Ground state of 3 logarithmic charges on the half-line x > −4 beside 2 fixed charges

3 classical unit charges move on the half-line x > −4, with the pair energy −ln|x − x′|. Each also has the energy U(x) = x − (3/2) ln|x + 4| − (3/2) ln|x|, from a uniform field, a charge 3/2 fixed at −4 and a charge 3/2 fixed at 0. Find the lowest energy E₀, and how many charges lie on each side of 0.

Bounds, including the cost of any other n, are rounded outwards (lower ones down, upper ones up). Gaps come from the printed bounds.

With the order fixed, and the number n of charges left of 0, every term is convex, so the energy lies above its tangent plane and a stationary point is that sector's minimum. Following Stieltjes, let y = Π(x − x_i). The force on x_i from the other mobile charges is y″/(2y′), and must equal U′ = 1 − (3/2)/(x + 4) − (3/2)/x. So (x² + 4x)y″ + (−2x² − 2x + 12)y′ vanishes at all 3 zeros of y, and is a multiple of y. The leading power fixes the factor as −6x + λ, with λ still free.

Moving −6xy to the left leaves a tridiagonal eigenvalue problem for λ:
1 ↦ 6x
x ↦ 4x² − 2x + 12
x² ↦ 2x³ − 2x² + 32x
x³ ↦ 60x²
The leading minors of λ minus this matrix, by the three-term recursion, are
λ
λ² + 2λ − 72
λ³ + 4λ² − 196λ − 144
λ⁴ + 4λ³ − 316λ² − 384λ + 8640

The last has 4 real roots. Each gives a y with a different n, as isolating its zeros in interval arithmetic shows, so every sector is covered. Σx and E use the unrounded zeros.
λ | Σx | zeros | n | E, at least
−18.56 | 9.28 | 1, 2.725, 5.555 | 0 | −6.5560
−6 | 3 | −3.171, 1.688, 4.483 | 1 | −11.9441
4.98 | −2.49 | −3.405, −2.327, 3.241 | 2 | −14.008496
15.58 | −7.79 | −3.526, −2.717, −1.546 | 3 | −13.0617
Each sector attains its E, so −14.008496 ≤ E₀ ≤ −14.008495, with n = 2. Any other n costs at least 0.94 more. For n = 2, y ≈ x³ + 2.490x² − 10.66x − 25.68.

Cluster bounds, for comparison. Averaging over all subsets of m charges, E is 6/(m(m − 1)) times the mean energy of a subset in the weaker field tU, with t = (m − 1)/2. The same equation gives a subset's minimum. The last column is the gap per pair, relative to the unit coupling.
m | t | best positions | minimum | factor | lower bound | gap
2 | 1/2 | −3.162, 3.162 | −4.91520 | 3 | −14.746 | 25%